Raising a lower bound a few operators at a time: 7 electrons in 5 orbitals of H₃C···Cl···CN with Cl 2.19 Å from C2 and 2.19 Å from C6

The reacting complex H₃C···Cl···CN, with Cl 2.19 Å from C2 and 2.19 Å from C6, in a straight line. Its heavy atoms lie along y. Bond lengths in Å: C6–N 1.14. We keep 7 electrons in 5 localized ROHF/6-31G orbitals of the doublet, and freeze the other 32. Filled in the mean field: 1 = πx(C6–N), 2 = px(Cl), 3 = pz(Cl). Half filled: 4 = sp(C2) + sp(C6). Empty: 5 = πx*(C6–N).

Let a_p and b_p remove an up and a down electron from orbital p, and E_pq = a_p†a_q + b_p†b_q. Then H = Σ h_pq E_pq + ½ Σ (pq|rs) (E_pq E_rs − δ_qr E_ps) is defined by these rounded integrals, with h_pq = h_qp and (pq|rs) = (qp|rs) = (rs|pq). Any others are set to zero. That can drop small repulsion integrals, apart from their mean field, which we add to h. With that and the rounding, this H is only a model of the active space. Energies are in millihartree.
h11 = −2105, h22 = −2551, h33 = −2549, h44 = −2321, h55 = −1781, h12 = −27, h15 = −184, h25 = 28
(11|11) = 525, (11|22) = 184, (11|33) = 183, (11|44) = 377, (11|55) = 529, (22|22) = 524, (22|33) = 466, (22|44) = 280, (22|55) = 199, (33|33) = 524, (33|44) = 280, (33|55) = 197, (44|44) = 496, (44|55) = 417, (55|55) = 556
(14|14) = 23, (15|15) = 160, (23|23) = 29, (24|24) = 7, (25|25) = 4, (34|34) = 7, (45|45) = 40
(11|12) = −5, (11|15) = −39, (11|25) = 19, (22|12) = 2, (22|15) = 36, (22|25) = −25, (33|12) = 2, (33|15) = 35, (33|25) = −21, (44|12) = 5, (44|15) = 93, (44|25) = 8, (55|12) = −3, (55|15) = −21, (55|25) = 20
(12|15) = 9, (14|45) = 26, (15|25) = −3, (23|35) = −2

E₀ is the lowest energy of this finite-basis H for N↑ = 4 up and N↓ = 3 down electrons. Write u_p = a_p†a_p and d_p = b_p†b_p for the occupations. ⟨H⟩ is linear in the moments, the expectation values of normal-ordered products, which make up the reduced density matrices (RDMs). As H is real, we can take the state to be real, so that a product and its adjoint have the same moment. Minimizing ⟨H⟩ over all values of the moments that meet a chosen set of necessary conditions is a semidefinite program, and gives a lower bound (the variational 2-RDM method, or bootstrap).

The N-representability conditions that we impose are:
- Sum rules: ⟨(N↑ − 4)X⟩ = ⟨(N↓ − 3)X⟩ = 0, where X is 1, a_p†a_q or b_p†b_q.
- Box bounds: a product of occupations has a moment between 0 and 1, and any other moment is within ±0.5.
- ⟨A†A⟩ ≥ 0 for each single operator A that is a product of one or two creators or annihilators.
- The square O†O has ⟨O†O⟩ ≥ 0 for every real combination O of the operators in a chosen basis, so that their moment matrix ⟨A†B⟩ is positive semidefinite. It has a block for each way of changing N↑ and N↓: a†a (with b†b and 1), a†b, b†a, aa, ba, bb, a†a†, a†b†, b†b†, a, b, a† and b†. Complete blocks give the P (pair), Q (hole pair) and G (particle–hole) conditions.

This H is small enough to diagonalize, so we do that first. To make a trial state, we take the main kets of the exact lowest state, and optimize and round their amplitudes. This trial state, which we don't normalize, gives an upper bound. In its kets, pq creates the singlet pair a_p†b_q† + a_q†b_p†, pp creates a_p†b_p†, and a lone p creates a_p†.
ψ = 100|11 22 33 4⟩ − 19|22 33 55 4⟩ − 9|14 22 33 5⟩ − 4|15 22 33 4⟩
Its energy is U ≈ −10080.103, and its correlation energy, counted from its first ket, is 33. The orbitals hold 1.92, 2.00, 2.00, 1.00 and 0.08 electrons. By the gap we mean U minus the lower bound, and by a gain or loss a rise or fall of the lower bound. We also solve with complete blocks beforehand, and use that bound and E₀ to judge our progress and decide when to stop.

We start from 10 operators, and add 48 by a quick search that, after each solve, takes the candidate with the highest estimated gain per operator. That gives this basis:
Complete blocks: bb
Block a†a: 1, u1, a1†a5, a2†a1, a2†a3, a2†a5, a3†a2, a3†a5, d1, b1†b3, b2†b1, b2†b3, b2†b5, d4, b5†b1, d5
Block a†b: a1†b1, a2†b2, a2†b5, a3†b2, a3†b3, a3†b5, a4†b4, a5†b5
Block b†a: b1†a5, b2†a2, b2†a5, b3†a2, b3†a3, b3†a5, b5†a5
Block a†a†: a1†a3†, a2†a3†, a3†a5†
Block a†b†: all but a1†b3†, a2†b1†, a2†b3†, a2†b4†, a3†b1†, a3†b2†, a3†b4†, a3†b5†, a4†b3†, a5†b2† and a5†b3†
The bound is then −10098.77.

At each step we look for single operators or small groups that would rule out the current minimizer, and shortlist them, mainly by cheap estimates that use ψ. We try each candidate by solving again, and keep the one that raises the bound most per operator. Those that we show or work through are picked afterwards: the winner, and a sample that favours large gains and violations. Choices are made before rounding, and ties or very near ties are broken arbitrarily. Gains, losses and computed bounds follow from the rounded gaps, so a very small gain or loss shows as zero. Moments, matrix entries, weights and other diagnostics are each rounded from unrounded values, so they can disagree in the last digits, or show as zero when small. Numbers are computed in floating point unless they are called proved. Proved bounds are rounded outwards, and the windows between them come from the printed numbers, as do percentages. By the minimizer we mean the optimal moments, taken near their analytic centre if they aren't unique.

The dual solution is a certificate: it writes ⟨H⟩ as the bound plus nonnegative terms, such as weighted squares. A term's slack is its value in ψ, so the slacks add up to the gap and show where the bound, or ψ, falls short. In a tight certificate, an operator's square can therefore have a large weight only if the operator nearly annihilates ψ. A certificate's split into squares isn't unique, so squares that we quote in different places can come from different splits. If a square averages to −v at the minimizer, forcing it up to zero should raise the bound by about kv²/2, where k is its stiffness. A new operator often gains more than that, since it allows other squares too. One extra solve gives the stiffness of every square: 1/k = gᵀ(∇²Φ)⁻¹g, where g is the gradient of that average with respect to the independent moments, and Φ = −μ Σ log det is the interior-point solver's barrier, summed over the blocks and scalar inequalities, at the central path's point with μ = gap/200. These estimates can be a poor guide, so we leave them out at steps where box bounds account for much of the gap, and out of a step's table, or its set of worked examples, if that has an estimate far above the gap.

Step 1. The gap is 18.67. We try 30 candidates, and show 13.
Slack in each block or other part of the certificate, leaving out any that rounds to zero: box bounds 1.8, single operators 6.2, a†a 3.4, a†b 0.1, b†a 0.2, a†b† 7.0.
Terms with most slack, taking at most one from each block: the square of a1†b5 with weight 179 has 6.2; the square of a4†b4† + 0.87 a1†b1† − 0.37 a5†b1† + 0.33 a5†b5† + … with weight 236 has 5.1; the square of a1†a5 + 0.56 d1 − 0.46 u1 + 0.23 b5†b1 + … with weight 212 has 3.1.
(a) The minimizer has ⟨d3a1†a5⟩ = 0.5 (0.05 in ψ; coefficient 70 in ⟨H⟩, counting every term with this moment), ⟨d2a1†a5⟩ = −0.36 (0.05 in ψ; coefficient 72 in ⟨H⟩), ⟨u5⟩ = 0.08, ⟨d2⟩ = 1.00, ⟨d3⟩ = 1, ⟨u1u5⟩ = 0.01 and ⟨d2d3⟩ = 1.00. For O = a1†a5 − 0.8 d3 + 0.7 d2,
⟨O†O⟩ = [⟨u5⟩ − ⟨u1u5⟩] + 0.64⟨d3⟩ + 0.49⟨d2⟩ − 1.6⟨d3a1†a5⟩ + 1.4⟨d2a1†a5⟩ − 1.12⟨d2d3⟩ = 0.07 + 0.64 + 0.49 − 0.80 − 0.50 − 1.12 = −1.22, against 0.04 in ψ.
Adding d2 and d3 would give the enlarged matrix the lowest eigenvalue −0.59, whose eigenvector's square has stiffness 18, which suggests a gain of 3.1. They gain 0.86, and separately they gain 0.86 and 0.86.
(b) The minimizer has ⟨u5d5⟩ = 0.000 (0.034 in ψ), ⟨a1†b1†b5a5⟩ = −0.22 (−0.18 in ψ; coefficient 320 in ⟨H⟩) and ⟨u1d1⟩ = 0.91. For O = b5a5 + 0.2 b1a1,
⟨O†O⟩ = ⟨u5d5⟩ + 0.04⟨u1d1⟩ + 0.4⟨a1†b1†b5a5⟩ = 0.000 + 0.036 − 0.088 = −0.052, against 0.0001 in ψ.
Adding b1a1 and b5a5 would give eigenvalue −0.050 and stiffness 8400, so we expect 11. They gain 9.32.
Gains from other candidates: u2 → 0.96; u2 and b1†b5 → 2.44; d2 → 0.86; a1†b5 → 2.06; a2†b1 → 0.96; a5†b1 → 0.41; b2†a1 → 0.86; b3†a1 → 0.86; b1a5 and b5a5 → 0.43; a2†b1† → 0.99; a5†b2† → 0.90.
We keep b1a1 and b5a5. To see why b5a5 and b1a1 go together, note that b5a5|22 33 55 4⟩ = b1a1|11 22 33 4⟩. These kets have amplitudes −19 and 100 in ψ, so they cancel in b5a5 + 0.19 b1a1. Its square averages to 0 in ψ, against 0.034 for b5a5 alone. The new certificate has b1a1 in the square of b5a5 + 0.18 b1a1, with weight 315, and its cross terms with b1a1 supply 116 of the coefficient 320 of ⟨a1†b1†b5a5⟩ in ⟨H⟩.

Step 2. The gap is 9.35. We try 31 candidates, and show 11.
Slack by part: box bounds 1.8, a†a 0.6, a†b 0.4, b†a 1.6, a†b† 5.0.
(a) The minimizer has ⟨u2b1†b5⟩ = −0.5 (−0.05 in ψ; coefficient 72 in ⟨H⟩), ⟨d1⟩ = 0.94, ⟨d5⟩ = 0.03, ⟨u2d1⟩ = 0.94, ⟨u2d5⟩ = 0.03 and ⟨b1†b5⟩ = −0.04. For O = a2†b1 − a2†b5,
⟨O†O⟩ = [⟨d1⟩ − ⟨u2d1⟩] + [⟨d5⟩ − ⟨u2d5⟩] − 2[⟨b1†b5⟩ − ⟨u2b1†b5⟩] = 0.00 + 0.00 − 0.92 = −0.92, against 0 in ψ.
Adding a2†b1 would give eigenvalue −0.46 and stiffness 62, so we expect 6.6. It gains 0.93.
(b) The minimizer has ⟨u3b1†b5⟩ = 0.38 (−0.05 in ψ; coefficient 70 in ⟨H⟩), ⟨u3d1⟩ = 0.94 and ⟨u3d5⟩ = 0.03. For O = a3†b1 + a3†b5,
⟨O†O⟩ = [⟨d1⟩ − ⟨u3d1⟩] + [⟨d5⟩ − ⟨u3d5⟩] + 2[⟨b1†b5⟩ − ⟨u3b1†b5⟩] = 0.00 + 0.00 − 0.84 = −0.84, against 0 in ψ.
Adding a3†b1 would give eigenvalue −0.41 and stiffness 62, so we expect 5.2. It gains 0.82.
(c) The minimizer has ⟨a4†b4†b5a5⟩ = −0.12 (0.00 in ψ; coefficient 80 in ⟨H⟩), ⟨u4d4⟩ = 0.02 and ⟨u5d5⟩ = 0.03. For O = b4a4 + b5a5,
⟨O†O⟩ = ⟨u4d4⟩ + ⟨u5d5⟩ + 2⟨a4†b4†b5a5⟩ = 0.020 + 0.030 − 0.240 = −0.190, against 0.034 in ψ.
Adding b4a4 would give eigenvalue −0.11 and stiffness 1300, so we expect 7.9. It gains 5.35.
Gains from other candidates: u2, u3 and b1†b5 → 3.26; a4†a5 and b5†b4 → 4.16; d2 and d3 → 0.89; a1†b5 → 0.77; b2†a1 → 0.88; b3†a1 → 0.88; b5†a1 → 1.04; a2†b1† → 0.95.
We keep b4a4, which takes a pair from sp(C2) + sp(C6).

In tables, O combines the new operators, and perhaps some already in the basis, so that its square has a negative average at the minimizer.

Step 3. The gap is 4.00. We try 30 candidates, and show 10.
The minimizer has ⟨d2a1†a5⟩ = −0.35 (0.05 in ψ; coefficient 72 in ⟨H⟩), ⟨u1⟩ = 0.96, ⟨u5⟩ = 0.05, ⟨d2⟩ = 1.00, ⟨u1d2⟩ = 0.96, ⟨u5d2⟩ = 0.05 and ⟨a1†a5⟩ = 0.08. For O = a1†b2† + a5†b2†,
⟨O†O⟩ = [1 − ⟨u1⟩ − ⟨d2⟩ + ⟨u1d2⟩] + [1 − ⟨u5⟩ − ⟨d2⟩ + ⟨u5d2⟩] + 2[⟨d2a1†a5⟩ − ⟨a1†a5⟩] = 0.00 + 0.00 − 0.86 = −0.86, against 0 in ψ.
Adding a5†b2† gains 0.88.
Other candidates:
add | O | ⟨O†O⟩ | in ψ | gain
u3 | u3 − 0.4 b5†b1 − 0.9 | −0.17 | 0.17 | 0.84
a5†a1, d2, d3 | a1†a5 − 0.9 d3 + 0.8 d2 + 0.5 a5†a1 | −1.9 | 0.27 | 1.17
d3 | a1†a5 − 0.8 d3 + 0.5 | −0.59 | 0.094 | 0.85
a2†b1 | a2†b1 − a2†b5 | −0.93 | 0 | 0.93
a3†b1 | a3†b1 + a3†b5 | −0.85 | 0 | 0.84
b3†a1 | b3†a1 + b3†a5 | −0.85 | 0 | 0.84
b5†a1 | b1†a5 + b5†a5 − 0.2 b5†a1 | −0.054 | 0.017 | 1.12
b1a5 | b1a5 − b5a5 − 0.2 b1a1 | −0.076 | 0.0015 | 1.71
a2†b1† | a2†b1† + a2†b5† | −0.93 | 0 | 0.95
We keep b1a5, which takes a pair from πx(C6–N) and πx*(C6–N). Since b1a5 takes an electron from the nearly empty πx*(C6–N), it nearly annihilates ψ, and its square averages to only 0.0024 there. The new certificate has b1a5 in the square of b5a5 + 0.19 b1a1 + 0.1 b4a4 − 0.08 b1a5, with weight 378, and its cross terms with b1a5 supply −12 of the coefficient −78 of ⟨d1a1†a5⟩ in ⟨H⟩.

Step 4. The gap is 2.290. We try 30 candidates, and show 8.
The minimizer has ⟨d2a1†a5⟩ = −0.40 (0.05 in ψ; coefficient 72 in ⟨H⟩), ⟨u1⟩ = 0.96, ⟨u5⟩ = 0.04, ⟨d2⟩ = 1.00, ⟨u1d2⟩ = 0.96, ⟨u5d2⟩ = 0.04 and ⟨a1†a5⟩ = 0.05. For O = a1†b2† + a5†b2†,
⟨O†O⟩ = [1 − ⟨u1⟩ − ⟨d2⟩ + ⟨u1d2⟩] + [1 − ⟨u5⟩ − ⟨d2⟩ + ⟨u5d2⟩] + 2[⟨d2a1†a5⟩ − ⟨a1†a5⟩] = 0.00 + 0.00 − 0.90 = −0.90, against 0 in ψ.
Adding a5†b2† gains 0.902.
Other candidates:
add | O | ⟨O†O⟩ | in ψ | gain
u2, b1†b5 | b1†b5 + 0.8 u2 − 0.6 | −0.67 | 0.057 | 0.996
u3 | u3 − 0.4 b5†b1 − 0.9 | −0.19 | 0.17 | 0.899
d2, d3 | a1†a5 + 0.7 d2 − 0.7 d3 | −1.2 | 0.04 | 0.906
d3 | a1†a5 − 0.8 d3 + 0.6 | −0.66 | 0.055 | 0.906
a2†b1 | a2†b1 − a2†b5 | −0.90 | 0 | 0.908
b3†a1 | b3†a1 + b3†a5 | −0.90 | 0 | 0.896
a2†b1† | a2†b1† + a2†b5† | −0.90 | 0 | 0.920
We keep a2†b1†, which puts a pair into πx(C6–N) and px(Cl). Since a2†b1† puts an electron into the nearly full px(Cl), it nearly annihilates ψ, and its square averages to about 0 there. The new certificate has a2†b1† in the square of a5†b1† + 0.69 a1†b2† − 0.56 a1†b5† + 0.43 a2†b1† + …, with weight 34, and its cross terms with a2†b1† supply 29 of the coefficient 38 of ⟨d1a2†a5⟩ in ⟨H⟩.

Step 5. The gap is 1.370. We try 29 candidates, and show 9.
Terms with most slack: 2.0(0.5 − ⟨d3a1†a5⟩) has 0.89.
(a) The minimizer has ⟨d2a1†a5⟩ = −0.39 (0.05 in ψ; coefficient 72 in ⟨H⟩), ⟨d3a1†a5⟩ = 0.5 (0.05 in ψ; coefficient 70 in ⟨H⟩), ⟨u5⟩ = 0.04, ⟨d2⟩ = 1.00, ⟨d3⟩ = 1, ⟨u1u5⟩ = 0.01 and ⟨d2d3⟩ = 1.00. For O = a1†a5 + 0.7 d2 − 0.7 d3,
⟨O†O⟩ = [⟨u5⟩ − ⟨u1u5⟩] + 0.49⟨d2⟩ + 0.49⟨d3⟩ + 1.4⟨d2a1†a5⟩ − 1.4⟨d3a1†a5⟩ − 0.98⟨d2d3⟩ = 0.03 + 0.49 + 0.49 − 0.55 − 0.70 − 0.98 = −1.22, against 0.04 in ψ.
Adding d2 and d3 would constrain ⟨d3a1†a5⟩, whose box-bound term has slack 0.89. They gain 0.904, and separately they gain 0.904 and 0.904.
(b) The minimizer has ⟨a1†a5⟩ = 0.05. For O = a1†a5 + 0.8 d2 − 0.6,
⟨O†O⟩ = [⟨u5⟩ − ⟨u1u5⟩] + 0.64⟨d2⟩ + 0.36 + 1.6⟨d2a1†a5⟩ − 1.2⟨a1†a5⟩ − 0.96⟨d2⟩ = 0.03 + 0.64 + 0.36 − 0.62 − 0.06 − 0.96 = −0.61, against 0.10 in ψ.
Adding d2 gains 0.904.
(c) The minimizer has ⟨u1d3⟩ = 0.96 and ⟨u5d3⟩ = 0.04. For O = a1†b3 + 0.4 a5†b3,
⟨O†O⟩ = [⟨d3⟩ − ⟨u1d3⟩] + 0.16[⟨d3⟩ − ⟨u5d3⟩] − 0.8⟨d3a1†a5⟩ = 0.04 + 0.15 − 0.40 = −0.21, against 0.15 in ψ.
Adding a1†b3 and a5†b3 would constrain ⟨d3a1†a5⟩, whose box-bound term has slack 0.89. They gain 0.629, though neither helps alone.
Gains from other candidates: d3 → 0.904; b2†a1 → 0.890; b3†a1 → 0.895; b3a1 and b3a5 → 0.588; a1†b3† and a5†b3† → 0.890; a5†b2† → 0.899.
We keep d2, which counts the down electrons in px(Cl). Note that d2|11 22 33 4⟩ = |11 22 33 4⟩. So this ket of ψ is annihilated by d2 − 1. Its square averages to 0 in ψ, against 1.0 for d2 alone. The new certificate has d2 in the square of d5 + 0.93 d2 + 0.32 b2†b5 − 1.96 + …, with weight 84, and its cross terms with d2 supply 50 of the coefficient 56 of ⟨b2†b5⟩ in ⟨H⟩.

Step 6. The gap is 0.466. We try 31 candidates, and show 8.
Slack by part: a†a 0.239, a†b 0.086, b†a 0.021, ba 0.004, bb 0.038, a†b† 0.078.
Terms with most slack: the square of a1†a5 + 0.73 a2†a1 + 0.48 b2†b1 − 0.38 u1 + … with weight 108 has 0.12; the square of a5†b5 − 0.64 a1†b1 − 0.37 a2†b5 + 0.21 a2†b2 + … with weight 215 has 0.09; the square of a2†b2† − 0.28 a2†b5† − 0.23 a5†b1† − 0.17 a1†b2† + … with weight 331 has 0.05.
The minimizer has ⟨b1†b2⟩ = 0.004 (0.000 in ψ; coefficient −54 in ⟨H⟩). For A = u3, B = b2†b1 and C = 1,
⟨A†A⟩ = ⟨u3⟩ = 1
⟨A†B⟩ = ⟨u3b1†b2⟩ = 0.00360, ⟨B†B⟩ = ⟨d1⟩ − ⟨d1d2⟩ = 0.0005
⟨A†C⟩ = ⟨u3⟩ = 1.00000, ⟨B†C⟩ = ⟨b1†b2⟩ = 0.00435, ⟨C†C⟩ = 1
So O = A + 0.9B − C has ⟨O†O⟩ = −0.00095, against 0 in ψ.
Adding u3 would give eigenvalue −0.00064 and stiffness 18000, so we expect 0.004. It gains 0.044.
Other candidates:
add | lowest eigenvector of the enlarged matrix | eigenvalue −v | eigenvector's square in ψ | k | kv²/2 | gain
u4 | 0.7 b2†b1 − 0.4 u4 − 0.3 a1†a5 − 0.3 d4 + … | −0.00047 | 0.00019 | 50000 | 0.006 | 0.029
b1†b5 | 0.5 u1 − 0.5 a1†a5 + 0.3 d5 − 0.2 b1†b5 + … | −0.00053 | 0.00011 | 560000 | 0.079 | 0.086
a1†b5 | 0.7 a5†b5 − 0.5 a4†b4 + 0.5 a1†b5 + 0.2 a1†b1 + … | −0.0038 | <0.00001 | 30 | <0.001 | 0.201
a3†b1 | 0.7 a3†b1 − 0.6 a3†b5 − 0.4 a3†b2 | −0.0015 | 0 | 22000 | 0.025 | 0.046
a5†b1 | 0.7 a5†b5 − 0.6 a4†b4 + 0.3 a1†b1 + 0.1 a5†b1 + … | −0.0040 | 0.00003 | 11000 | 0.088 | 0.134
b5a1 | 0.8 b5a1 − 0.5 b5a5 − 0.2 b1a5 − 0.05 b1a1 + … | −0.0015 | 0.00005 | 82000 | 0.092 | 0.136
a1†a2†, a1†a5†, a2†a5† | 0.7 a1†a5† + 0.6 a2†a5† + 0.4 a1†a2† | −0.00026 | 0 | 140000 | 0.005 | 0.012
We keep a1†b5, which moves an electron from πx*(C6–N) to πx(C6–N) and flips its spin.

With 7 operators added, the bound is −10080.368 and the gap is 0.265. We stop here, because little is left to gain in this way.

To judge what completing one block would gain, we can add up kv²/2 over the negative eigenvectors that it would have at the last minimizer:
block | lowest eigenvalue | Σ kv²/2 | gain
a†a | −0.0010 | 0.051 | 0.119
a†b | −0.00077 | 0.002 | 0.116
b†a | −0.00037 | 0.001 | 0.013
aa | 0.0077 | 0 | 0.000
ba | −0.00066 | <0.001 | 0.100
a†a† | −0.00033 | 0.011 | 0.009
a†b† | −0.00075 | 0.001 | 0.034
b†b† | −0.000030 | <0.001 | 0.001
Completing every block, which gives all of P, Q and G, would leave a gap of 0.143. Adding the T1 and T2 conditions as well, ⟨O†O + OO†⟩ ≥ 0 for every cubic O, would leave 0.143.

To see which of the first 5 choices still matter, we take each out of the final basis in turn:
operators | gain when added | loss if removed now
b1a1, b5a5 | 9.32 | 14.32
b4a4 | 5.35 | 3.80
b1a5 | 1.71 | 1.817
a2†b1† | 0.920 | 0.946
d2 | 0.904 | 0.902

The sum-of-squares certificate for the conditions that we chose, rounded to rational numbers and verified in exact arithmetic, proves E₀ ≥ −10080.369. These are some of its main squares:
weight | operator | slack
361 | a5†b5 − 0.3 a1†b1 + 0.15 a1†b5 − 0.09 a4†b4 + … | 0.009
310 | b5a5 + 0.19 b1a1 − 0.12 b1a5 + 0.12 b4a4 | 0.003
289 | a1†b1† − 0.34 a5†b1† − 0.2 a1†b5† + 0.19 a5†b5† + … | 0.009
271 | a4†b1† + 0.21 a4†b5† + 0.12 a1†b4† + 0.1 a5†b4† + … | <0.0001
251 | a1†a5 + 0.22 d4 + 0.18 b5†b1 − 0.17 u1 + … | 0.020
120 | d5 + 0.96 d4 + 0.95 d1 − 1.91 + … | 0.001
Note that a1†b1†|22 33 55 4⟩ = a5†b5†|11 22 33 4⟩. These kets have amplitudes −19 and 100 in ψ, so they cancel in a1†b1† + 0.19 a5†b5†. Its square averages to 0 in ψ, against 0.034 for a1†b1† alone.

With the trial state, we have proved −10080.369 ≤ E₀ ≤ −10080.103, a window of 0.266, or 0.81% of ψ's correlation energy. Our earlier diagonalization gave E₀ ≈ −10080.246, so the lower bound is off by 0.123 and the upper by 0.143.